An expectation value from energy bounds for a well with exponential walls

(a) A particle on the line has H = −d²/dx² + V with V = (1/2)e^(−4x) + 2e^(2x) (ħ²/2m = 1). E₀ is its lowest energy. Enclose ⟨e^(−x)⟩₀, the average in the eigenstate of energy E₀.
(b) As in (a), with V = e^(−4x) + 2e^(2x).
(c) As in (a), with V = 2e^(−4x) + 2e^(2x).

Bounds are rounded outwards (lower ones down, upper ones up). Gaps and percentages come from the rounded numbers as printed.

(a) Put y = e^(−x) > 0, so that y′ = −y and V = y⁴/2 + 2/y².

If H + λO ≥ e, then E₀ + λ⟨O⟩₀ ≥ e. With an upper bound on E₀, each sign of λ bounds ⟨O⟩₀ from one side. Here O = y. Take ψ = φ = y^(11/3) e^(−10y/3), so that ψ′/φ = 10y/3 − 11/3. Averaging over the normalized φ², ⟨yⁿ⁺¹⟩/⟨yⁿ⟩ = (3n + 22)/20, so ⟨1/y²⟩ = 25/19, ⟨y⟩ = 11/10, ⟨y²⟩ = 11/8 and ⟨y⁴⟩ = 2387/800. Then
  kinetic = ⟨100y²/9 − 220y/9 + 121/9⟩ = 275/18 − 242/9 + 121/9 = 11/6
  potential = ⟨y⁴/2 + 2/y²⟩ = 2387/1600 + 50/19 = 125353/30400
and E₀ ≤ 11/6 + 125353/30400 < 5.957. That decimal is used below.

For real W(x), integrating ‖ψ′ + Wψ‖² by parts gives H = A†A + U, with A = d/dx + W and U = V + W′ − W². As A†A ≥ 0, H ≥ inf U, and a number lies under U if the difference can be written with no negative term.

With λ = 3, V becomes y⁴/2 + 3y + 2/y². For W = 7/(5y) − 8y/5,
  W′ = 8y/5 + 7/(5y) and W² = 64y²/25 − 112/25 + 49/(25y²)
  U = y⁴/2 − 64y²/25 + 23y/5 + 112/25 + 7/(5y) + 1/(25y²)
  y²(U − 423/50) = y⁶/2 − 64y⁴/25 + 23y³/5 − 199y²/50 + 7y/5 + 1/25 = (y − 1)²[y(y − 1)²(y/2 + 2) + (61/25)(y − 13/122)² + 3/244] ≥ 0
so H + 3O ≥ 423/50 = 8.46. Hence ⟨O⟩₀ ≥ (423/50 − 5.957)/3 = 2503/3000 > 0.834.

With λ = −3, V becomes y⁴/2 − 3y + 2/y². For W = −27y²/40 − 3y/10 + 7/(5y),
  W′ = 27y²/20 + 3y/10 + 7/(5y) and W² = 729y⁴/1600 + 81y³/200 + 9y²/100 − 189y/100 − 21/25 + 49/(25y²)
  U = 71y⁴/1600 − 81y³/200 + 63y²/50 − 81y/100 + 21/25 + 7/(5y) + 1/(25y²)
  y²(U − 67/30) = 71y⁶/1600 − 81y⁵/200 + 63y⁴/50 − 81y³/100 − 209y²/150 + 7y/5 + 1/25 = y(y − 4/3)²[(y − 4)²(71y/1600 + 89/2400) + y²/32 + y/300 + 587/2700] + (113/4050)(y − 1)² + 88y/6075 + 49/4050 ≥ 0
so H − 3O ≥ 67/30 > 2.233. Hence ⟨O⟩₀ ≤ (67/30 − 5.957)/(−3) = 11171/9000 < 1.242.

So 0.834 ≤ ⟨e^(−x)⟩₀ ≤ 1.242, a gap of 105% of the observable's standard deviation (0.388). Numerically (uncertified) ⟨e^(−x)⟩₀ ≈ 1.0666. On the same scale the lower bound misses it by 60%, and the upper by 45%.

(b) Put y = e^(−x) > 0, so that y′ = −y and V = y⁴ + 2/y².

Take ψ = φ = y^(9/2) e^(−9y/2), so that ψ′/φ = 9y/2 − 9/2. Averaging over the normalized φ², ⟨yⁿ⁺¹⟩/⟨yⁿ⟩ = (n + 9)/9, so ⟨1/y²⟩ = 81/56, ⟨y⟩ = 1, ⟨y²⟩ = 10/9 and ⟨y⁴⟩ = 440/243. Then
  kinetic = ⟨81y²/4 − 81y/2 + 81/4⟩ = 45/2 − 81/2 + 81/4 = 9/4
  potential = ⟨y⁴ + 2/y²⟩ = 440/243 + 81/28 = 32003/6804
and E₀ ≤ 9/4 + 32003/6804 = 11828/1701 < 6.954. That decimal is used below.

With λ = 4, V becomes y⁴ + 4y + 2/y². For W = 7/(5y) − 41y/20,
  W′ = 41y/20 + 7/(5y) and W² = 1681y²/400 − 287/50 + 49/(25y²)
  U = y⁴ − 1681y²/400 + 121y/20 + 287/50 + 7/(5y) + 1/(25y²)
  y²(U − 1989/200) = y⁶ − 1681y⁴/400 + 121y³/20 − 841y²/200 + 7y/5 + 1/25 = (y − 1)²[(y − 2/3)²(y² + 10y/3 + 9/100) + 21y²/8 + 16y/135] + 33y⁴/400 ≥ 0
so H + 4O ≥ 1989/200 = 9.945. Hence ⟨O⟩₀ ≥ (1989/200 − 6.954)/4 = 2991/4000 > 0.747.

With λ = −4, V becomes y⁴ − 4y + 2/y². For W = −24y²/25 − 17y/50 + 7/(5y),
  W′ = 48y²/25 + 17y/50 + 7/(5y) and W² = 576y⁴/625 + 408y³/625 + 289y²/2500 − 336y/125 − 119/125 + 49/(25y²)
  U = 49y⁴/625 − 408y³/625 + 4511y²/2500 − 243y/250 + 119/125 + 7/(5y) + 1/(25y²)
  y²(U − 261/100) = 49y⁶/625 − 408y⁵/625 + 4511y⁴/2500 − 243y³/250 − 829y²/500 + 7y/5 + 1/25 = y(y − 7/6)²[(y − 7/2)²(49y/625 + 148/1875) + 1451y/7500 + 7001/67500] + (8791/405000)(y − 4/3)² + 59y/97200 + 643/455625 ≥ 0
so H − 4O ≥ 261/100 = 2.61. Hence ⟨O⟩₀ ≤ (261/100 − 6.954)/(−4) = 543/500 = 1.086.

So 0.747 ≤ ⟨e^(−x)⟩₀ ≤ 1.086, a gap of 103% of the observable's standard deviation (0.330). Numerically (uncertified) ⟨e^(−x)⟩₀ ≈ 0.9538. On the same scale the lower bound misses it by 63%, and the upper by 40%.

(c) Put y = e^(−x) > 0, so that y′ = −y and V = 2y⁴ + 2/y².

Take ψ = φ = y⁵ e^(−6y), so that ψ′/φ = 6y − 5. Averaging over the normalized φ², ⟨yⁿ⁺¹⟩/⟨yⁿ⟩ = (n + 10)/12, so ⟨1/y²⟩ = 2, ⟨y⟩ = 5/6, ⟨y²⟩ = 55/72 and ⟨y⁴⟩ = 715/864. Then
  kinetic = ⟨36y² − 60y + 25⟩ = 55/2 − 50 + 25 = 5/2
  potential = ⟨2y⁴ + 2/y²⟩ = 715/432 + 4 = 2443/432
and E₀ ≤ 5/2 + 2443/432 = 3523/432 < 8.156. That decimal is used below.

With λ = 5, V becomes 2y⁴ + 5y + 2/y². For W = 7/(5y) − 12y/5,
  W′ = 12y/5 + 7/(5y) and W² = 144y²/25 − 168/25 + 49/(25y²)
  U = 2y⁴ − 144y²/25 + 37y/5 + 168/25 + 7/(5y) + 1/(25y²)
  y²(U − 289/25) = 2y⁶ − 144y⁴/25 + 37y³/5 − 121y²/25 + 7y/5 + 1/25 = y(y − 4/5)²[(192/475)(y − 19/8)² + 2y³ + 1328y²/475] + (23/625)(y − 37/46)² + 931/57500 ≥ 0
so H + 5O ≥ 289/25 = 11.56. Hence ⟨O⟩₀ ≥ (289/25 − 8.156)/5 = 851/1250 > 0.680.

With λ = −5, V becomes 2y⁴ − 5y + 2/y². For W = −34y²/25 − 21y/50 + 7/(5y),
  W′ = 68y²/25 + 21y/50 + 7/(5y) and W² = 1156y⁴/625 + 714y³/625 + 441y²/2500 − 476y/125 − 147/125 + 49/(25y²)
  U = 94y⁴/625 − 714y³/625 + 6359y²/2500 − 193y/250 + 147/125 + 7/(5y) + 1/(25y²)
  y²(U − 1697/500) = 94y⁶/625 − 714y⁵/625 + 6359y⁴/2500 − 193y³/250 − 1109y²/500 + 7y/5 + 1/25 = y(y − 1)²[(y − 13/4)²(94y/625 + 17/125) + 27y/5000 + 531/10000] + (32/625)(y − 7/8)² + 1/1250 ≥ 0
so H − 5O ≥ 1697/500 = 3.394. Hence ⟨O⟩₀ ≤ (1697/500 − 8.156)/(−5) = 2381/2500 < 0.953.

So 0.680 ≤ ⟨e^(−x)⟩₀ ≤ 0.953, a gap of 97% of the observable's standard deviation (0.281). Numerically (uncertified) ⟨e^(−x)⟩₀ ≈ 0.8528. On the same scale the lower bound misses it by 61%, and the upper by 36%.